Weighted clusters for the spin-1/2 ring-exchange model on a planar tiling (4.6²; 6².8), J = (0.5, 0.4, 1, 0.4), K = 0.5

Spins 1/2 sit on an infinite planar tiling with the polygons (4.6²; 6².8) around its vertices. Its 2D cell has twelve sites (A1 to A4, B1 to B4, C1 to C4), and B1(0,−1) is B1 shifted by (0,−1) cells. Each cell's 18 bonds form four symmetry classes:
class 1, J₁ = 0.5: A1–B1, A1–B2, A2–B1(0,−1), A2–B4, A3–B3, A3–B4(−1,1), A4–B2(−1,0), A4–B3 (making octagons)
class 2, J₂ = 0.4: C1–C2, C1–C3, C2–C4, C3–C4 (making squares)
class 3, J₃ = 1: B1–B3, B2–B4 (making dimers)
class 4, J₄ = 0.4: A1–C1, A2–C2, A3–C4(0,1), A4–C3 (making dimers)
H = Σ J Sᵢ·Sⱼ + K Σ R counts each bond once, with K = 0.5 and ħ = 1. Each cell has a term R on the ring C1–C2–C4–C3. It is the cyclic permutation of the four spins plus its inverse. Bound the ground-state energy per site, e.

Bounds are rounded outwards (lower ones down, upper ones up). Unless stated otherwise, gaps and percentages come from the printed numbers.

Let c₁, c₂, c₃, c₄ be the means of ⟨S·S⟩ over each class and r that of ⟨R⟩ over the rings. Then e = (1/3)c₁ + (2/15)c₂ + (1/6)c₃ + (2/15)c₄ + (1/24)r. One bond has S·S = −3/4, 1/4 at total spin 0, 1, with levels −0.375, 0.125 in class 1; −0.3, 0.1 in classes 2 and 4; −0.75, 0.25 in class 3. R lies between −2 and 2. Term by term, e ≥ −(2/3) × 0.375 − (2/3) × 0.3 − (1/6) × 0.75 − (1/12) × 1 > −0.6584.

Any state bounds e from above. These repeat a unit along the given cell vectors, perhaps with commuting or disjoint gates on top, so that interval arithmetic can evaluate them on the infinite lattice.
optimized unit | repeated by | e ≤
24 unentangled spins | (1,1) (1,−1) | −0.1916
one 16-site and one 8-site cluster | (1,1) (1,−1) | −0.3108
one 16-site and one 8-site cluster joined by five 4-site gates | (1,1) (1,−1) | −0.3215

For Anderson's cluster bound, spread one cell's total couplings, 4 for c₁, 1.6 for c₂, 2 for c₃, 1.6 for c₄ and 0.5 for r, over the matching terms in a cluster, to make an operator W. Averaged over its symmetry copies, ⟨W⟩ = 12e in the ground state, so e ≥ λ/12 for its lowest eigenvalue λ. The weights can be tuned, and other terms added with weights that cancel over equivalent places, since neither changes that average. These are five of 32 clusters tried with tuned weights, each the best trade-off of bound and simplicity in its size range, except III, picked as a weaker contrast:
I, a hexagon with four of its six neighbours: A1, B1, B3, A4, C3, C1, C2, C4, A3, A2(0,1)
II, a hexagon with its six neighbours: A1, B1, B3, A4, C3, C1, C2, C4, B2, B2(−1,0), A3, A2(0,1)
III, a class-2 bond with its four neighbours and six further sites: C1, C2, C3, C4, A1, A2, B2, B4, A4, A3(0,−1), B2(−1,0), B4(−1,0)
IV, a class-1 bond with its four neighbours and seven further sites: A1, B1, C1, B3, A2(0,1), B2, C3, A4, C2, C2(0,1), A3, B4(0,1), C4
V, a class-3 bond with its four neighbours and eight further sites: B1, B3, A1, A3, A4, A2(0,1), C1, C3, C2(0,1), C4(0,1), C2, C4, C1(0,1), C3(0,1)

The table has certified lower bounds on e, with the number of free weights in brackets. The gap is from a row's best bound to the best trial state's energy, relative to 0.3319, that state's depth below the infinite-temperature energy 1/96.
cluster | sites | bonds by class | equal weights | tuned weights | added pair terms | added four-site terms | gap | seconds
I | 10 | 4+4+1+2 | −0.3571 | −0.3462 (3) | −0.3457 (6) | −0.3455 (22) | 7.2% | 0.5
II | 12 | 6+4+1+2 | −0.3651 | −0.3408 (4) | −0.3377 (11) | not run | 4.9% | 0.5
III | 12 | 4+4+2+4 | −0.3913 | −0.3912 (1) | −0.3834 (3) | −0.3829 (31) | 18% | 1
IV | 13 | 6+4+1+3 | −0.3679 | −0.3403 (10) | −0.3357 (45) | not run | 4.3% | 7
V | 14 | 4+8+1+4 | −0.3416 | −0.3400 (2) | −0.3399 (3) | not run | 5.5% | 1
On IV, tuned weights close 59% of the gap from −0.3679 and added pair terms 9.9%. The 10 sites of I beat the 12 of III by 0.0374.

Number the sites of IV from 1 to 13. Each row's terms share its weight evenly.
for | terms | equal weight | mean in a ground state of that W | tuned weight
c₁ | 1–2 | 2/3 | −0.101 | 1.26
c₁ | 1–6 | 2/3 | −0.715 | 0.29
c₁ | 2–5 | 2/3 | −0.160 | 0.83
c₁ | 4–8 | 2/3 | −0.183 | 0.88
c₁ | 4–11 | 2/3 | −0.212 | 0.61
c₁ | 5–12 | 2/3 | −0.548 | 0.13
c₂ | 3–7 | 0.4 | −0.164 | 0.55
c₂ | 3–9 | 0.4 | −0.329 | 0.42
c₂ | 7–13 | 0.4 | −0.162 | 0.39
c₂ | 9–13 | 0.4 | −0.335 | 0.24
c₃ | 2–4 | 2 | −0.653 | 2
c₄ | 1–3 | 8/15 | −0.105 | 1
c₄ | 5–10 | 8/15 | −0.409 | 0.12
c₄ | 7–8 | 8/15 | −0.400 | 0.48
r | 3–9–13–7 | 0.5 | −1.891 | 0.5
Equal weights let c₁ be −0.715 on 1–6 but −0.101 on the equivalent 1–2. Tuning gives these two terms the weights 0.29 and 1.3, and both means become −0.334 in a mixture of the tuned W's lowest states. For total Sᶻ = 1/2, 3/2, 5/2, 7/2, 9/2, W's lowest levels are −4.0831, −4.0831, −4.0681, −3.7167, −2.9220, and no other sector goes below the least of them. With these rounded weights, interval Cholesky factorization proves W ≥ −4.0831, so e ≥ −0.3403.

That optimum still tells apart operators that the lattice makes equivalent. Added terms equalize the sets (a), (b) and (c) in turn, each the best of up to four tried, using nine of the 35 further free weights.
set | added terms | mean just before its turn | weight
(a) | S·S on 2–3 | 0.094 | −0.02
(a) | S·S on 2–10 | 0.139 | −0.002
(a) | S·S on 3–6 | 0.127 | 0.183
(a) | S·S on 4–7 | 0.098 | −0.246
(a) | S·S on 10–12 | 0.250 | 0.085
(b) | S·S on 1–7 | 0.035 | 0.068
(b) | S·S on 1–9 | 0.040 | 0.013
(b) | S·S on 3–8 | 0.003 | −0.087
(b) | S·S on 8–13 | 0.003 | −0.114
(b) | S·S on 10–11 | 0.152 | 0.12
(c) | S·S on 5–13 | −0.123 | 0.1
(c) | S·S on 9–11 | −0.232 | −0.1
The 15 earlier weights are now 1.154, 0.32, 0.976, 0.743, 0.589, 0.218, 0.526, 0.412, 0.387, 0.275, 2, 0.817, 0.278, 0.505, 0.5. With this rounding, W ≥ −4.0499, so e ≥ −0.3375, a gain of 0.0028. With unrounded weights, the three steps bring 52%, 30% and 18% of the gain. The table's −0.3357 comes from a separate certificate, with all 45 free weights tuned to seven decimals.

The best lower bound is the table's entry for IV with added pair terms, whose certificate isn't printed. So −0.3357 ≤ e ≤ −0.3215, which is 0.1299 to 0.1441 below the unentangled state's −0.1916. Diagonalizing 12 sites with periods (1,0) (0,1) gives an uncertified −0.3057, which the upper bound rules out for the infinite lattice.
uncertified mean | optimum of cluster IV | best trial state | difference × coefficient in e
c₁ | −0.3269 | −0.2943 | 0.0109
c₂ | −0.2470 | −0.2477 | −0.0001
c₃ | −0.4926 | −0.5099 | −0.0029
c₄ | −0.2902 | −0.2532 | 0.0049
r | −1.7510 | −1.7209 | 0.0013
The last column adds up to 0.0141, which differs from cluster IV's gap of 0.0142 owing to rounding.

Retuning cluster IV, without added terms, at other values of K gives these bounds, beside some of its uncertified means:
K | e ≥ | r
−0.1 | −0.3078 | 1.20
0.1 | −0.2978 | −0.22
0.3 | −0.3135 | −1.42
0.7 | −0.3703 | −1.85
0.9 | −0.4016 | −1.90
1.3 | −0.4659 | −1.95
Used as a trial state at another K, the original ground state has energy e + ((1/12)r)(K − 0.5), which can't be below that row's bound. Since e ≤ −0.3215, K = 0.1 gives r ≤ (−0.2978 + 0.3215)/(−1/30) ≤ −0.711.